Rydberg blockade on a 22-site patch of the triangular lattice, at detuning Δ = 0.5

22 atoms sit on a triangular grid of spacing 1 (dots are empty):
   .   1   2   .   .
 3   4   5   6   .
   7   8   9  10  11
12  13  14  15  16
   .  17  18  19  20
 .   .  21  22   .
A radius of 1.9 blockades 84 pairs. No such pair may be doubly excited. In units of half the Rabi frequency, H = −Σ σˣᵢ − Δk on the allowed configurations, where k counts excited atoms and Δ = 0.5. Bound the lowest energy E₀.

Bounds, including those on Hψ/ψ, ⟨k⟩ and the cliques' levels, are rounded outwards (lower ones down, upper ones up). Widths come from the printed bounds.

Keeping the blockade only inside the cliques {1,2,4,5}, {3,7,8,12}, {6,10,11}, {9,13,14,18}, {15,16,19,20}, {17,21,22} enlarges the space, which can only lower the energy. Each clique is then a superatom whose drive grows as √size, with lowest level −(0.5 + √(0.25 + 4×4))/2 > −2.266 and −(0.5 + √(0.25 + 4×3))/2 = −2, so E₀ ≥ −4×2.266 − 2×2 = −13.064.

Off-diagonal elements are ≤ 0, so E₀ ≥ min Hψ/ψ for any ψ > 0 (Barta). The N(k) configurations with k excitations leave at most F(k) atoms free to be excited. Take ψ = 0.59ᵏ. Then Hψ/ψ (last column) is lowest for an excited set that leaves the most free:
k | N | such a set | its free atoms | F | −k/0.59 − 0.5k − 0.59F ≥
0 | 1 | {} | {1…22} | 22 | −12.98
1 | 22 | {2} | {3,7,8,10…22} | 16 | −11.64
2 | 147 | {2,3} | {10,11,13…22} | 12 | −11.47
3 | 362 | {2,3,13} | {10,11,15,16,19,20,21,22} | 8 | −11.31
4 | 318 | {2,3,13,21} | {10,11,15,16,20} | 5 | −11.73
5 | 76 | {1,7,9,11,17} | {19} | 1 | −11.57
6 | 3 | {1,7,9,11,17,19} | {} | 0 | −13.17
So this ψ gives E₀ ≥ −13.17. From above, ψ = 0.5ᵏ weights the rows by N×0.25ᵏ ≈ 1, 5.50, 9.19, 5.66, 1.24, 0.0742, 0.000732. The unrounded weights give ⟨k⟩ ≥ 2.038, so E₀ ≤ −(0.5 + 2/0.5)⟨k⟩ ≤ −9.17.

Now let ψ be any function of k. Barta gives E₀ ≥ −11.53 if every ratio r(k) = ψ(k+1)/ψ(k) has F(k)r(k) ≤ 11.53 − 0.5k − k/r(k−1). Rounding each down:
  r(0) = 11.53/22 → 0.524
  r(1) = (11.53 − 0.5 − 1/0.524)/16 → 0.5701
  r(2) = (11.53 − 1 − 2/0.5701)/12 → 0.5851
  r(3) = (11.53 − 1.5 − 3/0.5851)/8 → 0.6128
  r(4) = (11.53 − 2 − 4/0.6128)/5 → 0.6005
  r(5) = (11.53 − 2.5 − 5/0.6005)/1 → 0.7036
and finally 11.53 − 3 − 6/0.7036 ≈ 0.0024 ≥ 0. This is a tridiagonal eigenproblem with squared off-diagonals (k+1)F(k) = 22, 32, 36, 32, 25, 6. Rayleigh's upper bound replaces F(k) by its mean (k+1)N(k+1)/N(k), giving 22, 2²×147/22 ≈ 26.7, 3²×362/147 ≈ 22.2, 4²×318/362 ≈ 14.1, 5²×76/318 ≈ 5.97, 6²×3/76 ≈ 1.42.

Or each excited atom brings its own factor:
atoms | neighbours | factor | true occupation ≈
2, 21 | 2: {1,4,5,6,9} | 0.62 | 0.21
3, 20 | 3: {1,4,7,8,12} | 0.62 | 0.19
11, 12 | 11: {6,10,15,16,20} | 0.62 | 0.15
1, 22 | 1: {2…6,8} | 0.62 | 0.12
7, 16 | 7: {3,4,5,8,12,13,14} | 0.62 | 0.09
4, 19 | 4: {1,2,3,5,7,8,9,13} | 0.62 | 0.06
6, 17 | 6: {1,2,5,8,9,10,11,15} | 0.62 | 0.07
10, 13 | 10: {5,6,9,11,14,15,16,19} | 0.62 | 0.13
5, 18 | 5: {1,2,4,6…10,14} | 0.37 | 0.06
9, 14 | 9: {2,4,5,6,8,10,13,14,15,16,18} | 0.62 | 0.05
8, 15 | 8: {1,3…7,9,12,13,14,15,17} | 0.37 | 0.02
Of the 929 configurations, none is worse than the first of these three:
  {2,8,10,18,20} excited, none free: −2.5 − 3/0.62 − 2/0.37 ≥ −12.745
  {2,3,10,13,20,21} excited, none free: −3 − 6/0.62 ≥ −12.678
  {1,7,9,11,17,19} excited, none free: −3 − 6/0.62 ≥ −12.678
So E₀ ≥ −12.745, against −13.17 with one factor.

Barta's and Rayleigh's bounds, each optimized separately, with parameters counted after symmetry and widths relative to the 6.4996 that driving provably gains below −3:
  ψ(k), from the two tridiagonal eigenvalues (6 parameters): [−11.5297, −9.2331], 35%
  a factor per excited atom (11 parameters): [−12.6692, −9.3913], 50%
  × a function of k (16 parameters): [−10.9641, −9.4203], 24%
  × a factor per free atom (27 parameters, 0.1 s): [−9.8714, −9.4902], 5.9%
  × pair factors at distance 2 in the blockade graph (78 parameters, 0.4 s): [−9.6178, −9.4969], 1.9%
  eigenvector (all 929 configurations): [−9.4997, −9.4996]

Eigenvectors also give E₀ ≥ −8.947 at Δ = 0.25 and −10.108 at 0.75. By concavity in Δ, the ground state's ⟨k⟩ lies between 4(9.4996 − 8.947) = 2.2104 and 4(10.108 − 9.4996) = 2.4336.